The mixture A₃B₃C₃ in a two-dimensional trap, with Coulomb forces

Three bosons A of mass 2, three bosons B of mass 3 and three bosons C of mass 6 move in ℝ², each with p²/2m + ½mx² (ħ = ω = 1). A pair at distance r has V = 0.25/r for AA, V = 0.25/r for AB, V = 0.25/r for AC, V = 0.25/r for BB, V = 0.25/r for BC and V = 0.25/r for CC. E is the ground-state energy.

Bounds, including those on the pairs' levels, are rounded outwards (lower ones down, upper ones up). The gap and its percentage come from the printed numbers.

The total mass is 6 + 9 + 18 = 33. Post's identity makes H − 1 a sum of pair terms ½wp² + ½kr² + V, with k = mm′/33 and w = (m + m′)²/(33mm′). Bazley's projection certifies their levels.
pair | number | k | w | √(wk) | first order | level ≥
AA | 3 | 4/33 | 4/33 | 0.1212 | 0.1212 + 0.4431 | 0.3965
AB | 9 | 2/11 | 25/198 | 0.1515 | 0.1515 + 0.4854 | 0.4640
AC | 9 | 4/11 | 16/99 | 0.2424 | 0.2424 + 0.5427 | 0.6251
BB | 3 | 3/11 | 4/33 | 0.1818 | 0.1818 + 0.5427 | 0.5378
BC | 9 | 6/11 | 3/22 | 0.2727 | 0.2727 + 0.6267 | 0.7118
CC | 3 | 12/11 | 4/33 | 0.3636 | 0.3636 + 0.7675 | 0.9124
So E ≥ 1 + 3 × 0.3965 + 9 × 0.4640 + 9 × 0.6251 + 3 × 0.5378 + 9 × 0.7118 + 3 × 0.9124 = 22.7482.

The internal kinetic energy of A₃, B₃ and C₃ can be reshared, since any normalized mix of pᵢ − P/N, pⱼ − P′/N′ and two species' relative momentum is conjugate to r, with P and P′ their total momenta. A share s from N bosons of total mass M gives like pairs w = 4s/M, and n unlike pairs √w = Σ√(s(N − 1)²/Mn) + √((M + M′)²/33MM′n). A gives 0.19 (was 2/11) to AA, 0.28 (was 3/11) to AB and 0.53 (was 6/11) to AC; B gives 0.19 (was 2/11) to AB, 0.28 (was 3/11) to BB and 0.53 (was 6/11) to BC; C gives 0.18 (was 2/11) to AC, 0.27 (was 3/11) to BC and 0.55 (was 6/11) to CC (0.97 s to optimize).
pair | w, rounded down | √(wk) | first order | level ≥
AA | 0.19 × 2/3 ≥ 0.12666 | 0.1239 | 0.1239 + 0.4383 | 0.3986
AB | [√(0.28 × 2/27) + √(0.19 × 4/81) + √(25/1782)]² ≥ 0.12911 | 0.1532 | 0.1532 + 0.4827 | 0.4654
AC | [√(0.53 × 2/27) + √(0.18 × 2/81) + √(16/891)]² ≥ 0.15905 | 0.2405 | 0.2405 + 0.5449 | 0.6236
BB | 0.28 × 4/9 ≥ 0.12444 | 0.1842 | 0.1842 + 0.5391 | 0.5397
BC | [√(0.53 × 4/81) + √(0.27 × 2/81) + √(1/66)]² ≥ 0.13433 | 0.2707 | 0.2707 + 0.6290 | 0.7103
CC | 0.55 × 2/9 ≥ 0.12222 | 0.3651 | 0.3651 + 0.7659 | 0.9135
Now E ≥ 1 + 3 × 0.3986 + 9 × 0.4654 + 9 × 0.6236 + 3 × 0.5397 + 9 × 0.7103 + 3 × 0.9135 = 22.7491.

From above take exp(−½Σar²), with a = 0.026 for AA, 0.059 for AB, 0.2 for AC, 0.1 for BB, 0.28 for BC and 0.53 for CC. A pair has ⟨r²⟩ = R and ⟨1/r⟩ = √(π/R), where R is its resistance in a network of conductances a. Modes within A have stiffness 3 × 0.026 + 3 × 0.059 + 3 × 0.2 = 0.855, within B have stiffness 3 × 0.059 + 3 × 0.1 + 3 × 0.28 = 1.317 and within C have stiffness 3 × 0.2 + 3 × 0.28 + 3 × 0.53 = 3.03. Energies are rounded up.
pair | R | (1/2)a(1/m + 1/m′) | (1/2)kR | ⟨V⟩ | all such pairs
AA | 2/0.855 ≈ 2.339 | 0.0130 | 0.1418 | 0.2898 | 1.3338
AB | (2/3)/0.855 + (2/3)/1.317 + 1/1.581 ≈ 1.91844 | 0.0246 | 0.1745 | 0.3200 | 4.6719
AC | (2/3)/0.855 + (2/3)/3.03 + 1/2.239 ≈ 1.446 | 0.0667 | 0.2630 | 0.3685 | 6.2838
BB | 2/1.317 ≈ 1.5186 | 0.0334 | 0.2071 | 0.3596 | 1.8003
BC | (2/3)/1.317 + (2/3)/3.03 + 1/2.930 ≈ 1.0675 | 0.0700 | 0.2912 | 0.4289 | 7.1109
CC | 2/3.03 ≈ 0.66007 | 0.0884 | 0.3601 | 0.5455 | 2.9820
With the centre of mass, E ≤ 25.1827.

So 22.7491 ≤ E ≤ 25.1827. The gap 2.4336 is 18% of the trial state's Σ|⟨V⟩| = 13.6, and resharing gained little. Gaussians of the unrounded widths overshoot the reshared levels by totals of 0.1802 for AA, 0.5648 for AB, 0.5659 for AC, 0.2039 for BB, 0.6545 for BC and 0.2540 for CC, leaving 0.0103 for the trial state's extra kinetic energy and rounding.

Scaling every V gives:
V for AB | A's share to AB | Post | reshared | upper
0.05/r | 0.26 | 12.619 | 12.619 | 12.804
1/r | 0.27 | 45.934 | 45.934 | 57.700